Ground-state bootstrap of three planar rotors with chiral coupling

The angles φⱼ have period 2π, and nⱼ = −i ∂/∂φⱼ has no cut-off. H = n₁² + n₂² + n₃² + V, with
  V = 4 cos φ₁ + 4 cos φ₂ + 4 cos φ₃ + 0.5 sin(φ₁ − φ₃) + 0.5 sin(φ₁ − φ₂).
Bound the ground energy E₀ on both sides.

Bounds, including derived ones, are rounded outwards (lower ones down, upper ones up). Gaps and growth factors come from the printed numbers.

The ground state is invariant under (φ₂, φ₃) → (φ₃, φ₂). For an angle θ, write i[H, θ] = 2κm with [θ, m] = i, and V′ = i[m, V]. The stationarity of m sin tθ is the recursion 2κt⟨m cos tθ m⟩ = ⟨V′ sin tθ⟩ − ½κt³⟨cos tθ⟩. For instance, at t = 1:
  θ = φ₁: κ = 1, m = n₁, V′ = −4 sin φ₁ + 0.5 cos(φ₁ − φ₃) + 0.5 cos(φ₁ − φ₂)
    ⟨m cos θ m⟩ = −1 − 0.25⟨cos φ₁⟩ + 0.125⟨sin φ₂⟩ + 0.125⟨sin φ₃⟩ + ⟨cos 2φ₁⟩ + 0.125⟨sin(2φ₁ − φ₃)⟩ + 0.125⟨sin(2φ₁ − φ₂)⟩
  θ = φ₁ − φ₃: κ = 2, m = 0.5n₁ − 0.5n₃, V′ = −2 sin φ₁ + 2 sin φ₃ + 0.5 cos(φ₁ − φ₃) + 0.25 cos(φ₁ − φ₂)
    ⟨m cos θ m⟩ = (−8⟨cos φ₁⟩ − 8⟨cos φ₃⟩ − 8⟨cos(φ₁ − φ₃)⟩ + ⟨sin(φ₂ − φ₃)⟩ + 8⟨cos(2φ₁ − φ₃)⟩ + 8⟨cos(φ₁ − 2φ₃)⟩ + 2⟨sin(2φ₁ − 2φ₃)⟩ + ⟨sin(2φ₁ − φ₂ − φ₃)⟩)/32
  θ = φ₂: κ = 1, m = n₂, V′ = −4 sin φ₂ − 0.5 cos(φ₁ − φ₂)
    ⟨m cos θ m⟩ = −1 − 0.125⟨sin φ₁⟩ − 0.25⟨cos φ₂⟩ + ⟨cos 2φ₂⟩ + 0.125⟨sin(φ₁ − 2φ₂)⟩

For a real periodic F, H is the local energy ε = (H exp F)/exp F plus a positive form in the operators ∂ⱼ − ∂ⱼF. Take
  F = −1.1 cos φ₁ − 1.2 cos φ₂ − 1.2 cos φ₃ − 0.1 sin(φ₁ − φ₃) − 0.1 sin(φ₁ − φ₂)
  ∂₁F = 1.1 sin φ₁ − 0.1 cos(φ₁ − φ₃) − 0.1 cos(φ₁ − φ₂)
  ∂₂F = 1.2 sin φ₂ + 0.1 cos(φ₁ − φ₂)
  ∂₃F = 1.2 sin φ₃ + 0.1 cos(φ₁ − φ₃)
  ε = −2.065 + 2.9 cos φ₁ − 0.24 sin φ₁ + 2.8 cos φ₂ + 0.11 sin φ₂ + 2.8 cos φ₃ + 0.11 sin φ₃ + 0.605 cos 2φ₁ + 0.3 sin(φ₁ − φ₃) + 0.3 sin(φ₁ − φ₂) + 0.72 cos 2φ₂ − 0.01 cos(φ₂ − φ₃) + 0.72 cos 2φ₃ + 0.11 sin(2φ₁ − φ₃) + 0.11 sin(2φ₁ − φ₂) + 0.12 sin(φ₁ − 2φ₃) + 0.12 sin(φ₁ − 2φ₂) − 0.01 cos(2φ₁ − 2φ₃) − 0.01 cos(2φ₁ − φ₂ − φ₃) − 0.01 cos(2φ₁ − 2φ₂)
A sum of squares proves ε ≥ −8.7, so E₀ ≥ −8.7.

At level L, an operator O combines products of up to L of V's exponentials, and of up to L − 1 with one nⱼ. Every state has ⟨O†O⟩ ≥ 0, and the ground state is stationary and has ⟨O†[H, O]⟩ ≥ 0 too. The least and greatest ⟨H⟩ that they allow bound E₀, by exactly checked semidefinite duals. The gap is from the lower bound to the best trial energy, relative to the zero-point energy, E₀ − min V ≈ 4.12.

L | operators | lower, from ⟨O†O⟩ alone | lower | upper | gap | seconds
1 | 14 | −8.41 | −8.36 | none | 0.073 | 0.09
2 | 78 | −8.079 | −8.0641 | −7.28 | 0.0012 | 14

Trial states give E₀ ≤ −8.0570 (a product state) and E₀ ≤ −8.0593 (all |nⱼ| ≤ 9). With constraints left out at level 2:

restriction | lower | distance from the best trial energy grows by
no exponential multiplies an nⱼ | −8.120 | ×13
only multiples of one term's angle | −8.0642 | ×1.0
no new operator uses φ₁ − φ₃ or φ₁ − φ₂ | −8.0646 | ×1.1

The constraints bound other means too. The last two columns are uncertified.

mean of | certified at level 2, with ⟨H⟩ ≤ the trial energy | an optimum of ⟨O†O⟩ ≥ 0 at level 1 | product state
sin(φ₁ − φ₂) | [−0.2054, −0.2041] | −0.20 | −0.20
cos φ₁ | [−0.8105, −0.8069] | −0.81 | −0.81
cos φ₂ | [−0.8218, −0.8193] | −0.82 | −0.82
n₁² | [0.645, 0.658] | 0.54 | 0.65

O = 0.1 cos φ₂ − sin φ₂ − 0.1 cos φ₃ + sin φ₃ has zero mean, ⟨O[H, O]⟩ ≤ 1.482 and ⟨O²⟩ ≥ 0.537, so E₁ − E₀ ≤ 2.760 (diagonalization gives 2.542). The harmonic approximation min V + ½Σω, with min V ≈ −12.180 and ω ≈ 2.81, 2.88, 2.98, gives −7.845, which is provably too high.